The scattering parameter of the finite-range potential 1 + 8r⁶ in four dimensions, ℓ = 0, bounded by its Born series

In the continuum in four dimensions, H = −∇² + g v(r) (ħ = 1, mass ½), with v(r) = 1 + 8r⁶ for r < 1 and v = 0 beyond. At zero energy and ℓ = 0 the radial function R approaches 1 − a/r². How tightly do N Born terms confine a at g = 2.5 and g = −0.99, and what changes with ℓ = 1?

Bounds are rounded outwards (lower ones down, upper ones up), as is the limit on the eigenvalues x, but coefficients in formulas go to the nearest. Percentages, except shares of μ, come from the printed numbers.

Expand R = Σ(−g)ⁿfₙ from the free solution f₀ = 1. Later orders are bounded and solve −fₙ₊₁″ − 3fₙ₊₁′/r = v fₙ with fₙ₊₁′(1) = −2fₙ₊₁(1). Then a = m₀g − m₁g² + m₂g³ − …, with mₙ = fₙ₊₁(1).

v f₀ = 1 + 8r⁶
f₁ = 3/4 − r²/8 − r⁸/10
m₀ = 21/40 = 0.525
v f₁ = 3/4 − r²/8 + 6r⁶ − 11r⁸/10 − 4r¹⁴/5
f₂ = 747/1600 − 3r²/32 + r⁴/192 − 3r⁸/40 + 11r¹⁰/1200 + r¹⁶/360
m₁ = 227/720 ≈ 0.3152778
v f₂ = 747/1600 − 3r²/32 + r⁴/192 + 747r⁶/200 − 33r⁸/40 + 61r¹⁰/1200 − 3r¹⁴/5 + 137r¹⁶/1800 + r²²/45
f₃ = 147001/518400 − 747r²/12800 + r⁴/256 − r⁶/9216 − 747r⁸/16000 + 11r¹⁰/1600 − 61r¹²/201600 + r¹⁶/480 − 137r¹⁸/648000 − r²⁴/28080
m₂ = 6664741/34944000 ≈ 0.1907263
m₃ ≈ 0.1154523, m₄ ≈ 0.06989096

These are moments of a positive measure μ on the eigenvalues x of the Birman–Schwinger kernel K = √v (−∇²)⁻¹ √v, and a = ∫ g dμ/(1 + gx). Here Tr K = 3/4 = 0.75, which exceeds each x, so 0 < x < 1/1.33. For g > −1.33, Jensen's inequality for dμ shows that (21g/40)/(1 + 227g/378) is below a for repulsion and above it for attraction. For x dμ it gives a ≤ 21g/40 − (227g²/720)/(1 + 0.604947g). For (1 − 1.33x)dμ, whose mean is (m₁ − 1.33m₂)/(m₀ − 1.33m₁) ≈ 0.583000, it gives a ≥ 0.470507g/(1 + 0.583000g) + 0.0544934g/(1 + 100g/133). With m₀m₂ − m₁² ≈ 0.00073125, m₀m₃ − m₁m₂ ≈ 0.00048069 and m₁m₃ − m₂² ≈ 0.000023013, the two-point Gauss rule sharpens the first formula to (21g/40 + 0.0298327g²)/(1 + 0.657353g + 0.0314715g²). Decimals are shown rounded, while these formulas, the Born sums and the bounds use unrounded ones. The tables use such rules for N moments, fixing nodes at the ends of the range as needed (Radau, Lobatto), and gaps are relative to a as found by direct integration.

At g = 2.5 the series diverges, its radius being below m₀/m₁ ≈ 1.665:
N | Born sum | lower | upper | gap
1 | 1.313 | 0.455 | 1.313 | 163%
2 | −0.6580 | 0.5247 | 0.629 | 20%
3 | 2.322 | 0.5259 | 0.52819 | 0.43%
4 | −2.188 | 0.5277859 | 0.52803 | 0.046%
5 | 4.638 | 0.5277878 | 0.52779137 | 0.00068%
Direct integration (uncertified) gives 0.52779111, so the upper bound has 98% of the slack at N = 4. The hard sphere's a ≤ 1 beats the upper bound up to N = 1.

At g = −0.99 the sector has no bound state, since 0.99 < 1.33:
N | Born sum | lower | upper | gap
1 | −0.5198 | −2.04 | −0.51 | 119%
2 | −0.8288 | −1.73 | −1.2818 | 35%
3 | −1.014 | −1.313 | −1.29013 | 1.8%
4 | −1.125 | −1.2919 | −1.2905959 | 0.10%
5 | −1.191 | −1.2906077 | −1.290598959 | 0.00068%
Direct integration (uncertified) gives −1.290599021, so the four-term sum misses by 13% and the Gauss rule by 0.00024%.

With ℓ = 1, R approaches r − a/r³, R/r = Σ(−g)ⁿfₙ, f₀ = 1 and −fₙ₊₁″ − 5fₙ₊₁′/r = v fₙ with fₙ₊₁′(1) = −4fₙ₊₁(1):
v f₀ = 1 + 8r⁶
f₁ = 3/8 − r²/12 − r⁸/12
m₀ = 5/24 ≈ 0.2083333
v f₁ = 3/8 − r²/12 + 3r⁶ − 3r⁸/4 − 2r¹⁴/3
f₂ = 17/160 − r²/32 + r⁴/384 − r⁸/32 + 3r¹⁰/560 + r¹⁶/480
m₁ = 241/4480 ≈ 0.05379464
v f₂ = 17/160 − r²/32 + r⁴/384 + 17r⁶/20 − 9r⁸/32 + 11r¹⁰/420 − r¹⁴/4 + 151r¹⁶/3360 + r²²/60
f₃ = 27487/967680 − 17r²/1920 + r⁴/1024 − r⁶/23040 − 17r⁸/1920 + 9r¹⁰/4480 − 11r¹²/80640 + r¹⁶/1280 − 151r¹⁸/1330560 − r²⁴/40320
m₂ = 239/16896 ≈ 0.01414536
m₃ ≈ 0.003728483
Now Tr K = 3/8 = 0.375 and Tr K² = 23/320 = 0.071875, so 0 < x < 1/3.7. For g > −3.7, 0.0221275g/(1 + 8615g/54956) + 0.186206g/(1 + 10g/37) ≤ a ≤ 5g/24 − (241g²/4480)/(1 + 8365g/31812). At g = 2.5 that is 0.31755 ≤ a ≤ 0.31798, around the integrated 0.3178570, a gap of 0.14% instead of 0.43%. The Gauss rule (5g/24 + 0.00830002g²)/(1 + 0.298054g + 0.00906417g²) gives a ≥ 0.3178558. Numerically, the largest x is 1/3.792 instead of 1/1.652, and its share of μ 98% instead of 99%.